Landau levels with both Rashba and Dresselhaus coupling

An electron in the continuum plane has H = ½π² + (σ_xπ_y − σ_yπ_x) + 0.1(σ_xπ_x − σ_yπ_y), with π = p + 0.25(−y, x) for a field B = 0.5, Pauli matrices σ and ħ = m = e = 1. With n the Landau index, the parity (−1)ⁿσ_z is conserved. Enclose E, the lowest Landau level of parity +1.

Bounds, including intermediate ones, are rounded outwards (lower ones down, upper ones up). Relative gaps and percentages come from the printed numbers.

The state (n, σ_z) has energy ½(n + ½). The Rashba term joins (n, ↑) to (n + 1, ↓), with the squared element 2·0.5·1²(n + 1) = (n + 1). The Dresselhaus term joins (n, ↓) to (n + 1, ↑), with 0.01(n + 1). The sector is a chain with energies aᵢ and bonds bᵢ from i to i + 1:
i | n, spin | aᵢ | bᵢ²
0 | 0, ↑ | 0.25 | 1
1 | 1, ↓ | 0.75 | 0.02
2 | 2, ↑ | 1.25 | 3
3 | 3, ↓ | 1.75 | 0.04
4 | 4, ↑ | 2.25 | 5
5 | 5, ↓ | 2.75 | 0.06
6 | 6, ↑ | 3.25 | 7
7 | 7, ↓ | 3.75 | 0.08

Completing the square on the lowering operator leaves 0.25 − 2 = −1.75 for ↑ and 0.25 − 0.02 = 0.23 for ↓, so H ≥ −1.75.

Cutting the chain gives upper bounds. For lower bounds, Cauchy–Schwarz trades each bond b of the tail for shifts −w and −b²/w of its two sites. If the tail then stays above ε, there are at most as many levels below ε as negative pivots dᵢ = aᵢ − ε − bᵢ²/dᵢ₊₁.

Keep 3 sites, with w alternating between 2 and 0.039 from b₂ on. Site 3 becomes 1.75 − 0.039 − 3/2 ≥ 0.21, and site 4 becomes 2.25 − 2 − 0.04/0.039 ≥ −0.78. Every two sites these rise by 0 and 0.49. At ε = −0.79:
  d₂ = 2.04 − 2 ≈ 0.0400
  d₁ = 1.54 − 0.02/0.0400 ≈ 1.04
  d₀ = 1.04 − 1/1.04 ≈ 0.078
With no negative pivots, E ≥ −0.79. The plain cut at ε = −0.53 has
  d₂ = 1.78
  d₁ = 1.28 − 0.02/1.78 ≈ 1.26876
  d₀ = 0.78 − 1/1.26876 ≈ −0.0082
With one negative pivot, E ≤ −0.53.

Keep 6 sites, with w alternating between 0.034 and 2 from b₅ on. Site 6 becomes 3.25 − 2 − 0.06/0.034 ≥ −0.5147059, and site 7 becomes 3.75 − 0.034 − 7/2 ≥ 0.2160000. Every two sites these rise by 0.41 and 0. At ε = −0.5470052:
  d₅ = 3.2970052 − 0.034 ≈ 3.2630052
  d₄ = 2.7970052 − 5/3.2630052 ≈ 1.2646754
  d₃ = 2.2970052 − 0.04/1.2646754 ≈ 2.26537653
  d₂ = 1.7970052 − 3/2.26537653 ≈ 0.47272204
  d₁ = 1.2970052 − 0.02/0.47272204 ≈ 1.254697039
  d₀ = 0.7970052 − 1/1.254697039 ≈ 0.000000051
With no negative pivots, E ≥ −0.5470052. The plain cut at ε = −0.5469976 has
  d₅ = 3.2969976
  d₄ = 2.7969976 − 5/3.2969976 ≈ 1.2804663
  d₃ = 2.2969976 − 0.04/1.2804663 ≈ 2.26575898
  d₂ = 1.7969976 − 3/2.26575898 ≈ 0.47293797
  d₁ = 1.2969976 − 0.02/0.47293797 ≈ 1.254708756
  d₀ = 0.7969976 − 1/1.254708756 ≈ −0.00000011
With one negative pivot, E ≤ −0.5469976.

In exact arithmetic, with gaps relative to the cyclotron energy 0.5:
sites | first w | lower | upper | relative gap | seconds
1 | 2 | −1.8 | 0.3 | 4.2 | 0.03
2 | 0.57 | −0.79 | −0.53 | 0.52 | 0.03
3 | 2 | −0.79 | −0.53 | 0.52 | 0.03
4 | 0.051 | −0.54739 | −0.54642 | 0.0019 | 0.04
5 | 2 | −0.54738 | −0.54668 | 0.0014 | 0.04
6 | 0.034 | −0.5470052 | −0.5469976 | 1.5e-5 | 0.04
8 | 0.029 | −0.547003779 | −0.547003746 | 6.6e-8 | 0.04

The eigenstate's weights on sites 0 to 5 are about 0.57921, 0.36792, 0.03292, 0.01925, 4.8e-4 and 2.2e-4 (uncertified). They give ⟨σ_z⟩ ≈ 0.225. Second-order perturbation theory from site 0 gives 0.25 − 1/0.5 ≈ −1.750, which is below the best lower bound by 241% of 0.5.

The first three levels of each parity:
parity | level | lower | upper
+1 | 1 | −0.54701 | −0.54700
+1 | 2 | −0.25907 | −0.25906
+1 | 3 | 0.23809 | 0.23810
−1 | 1 | −0.46168 | −0.46167
−1 | 2 | −0.02768 | −0.02767
−1 | 3 | 0.25699 | 0.25700
The ground level has parity +1, and the first gap lies between 0.08532 and 0.08534.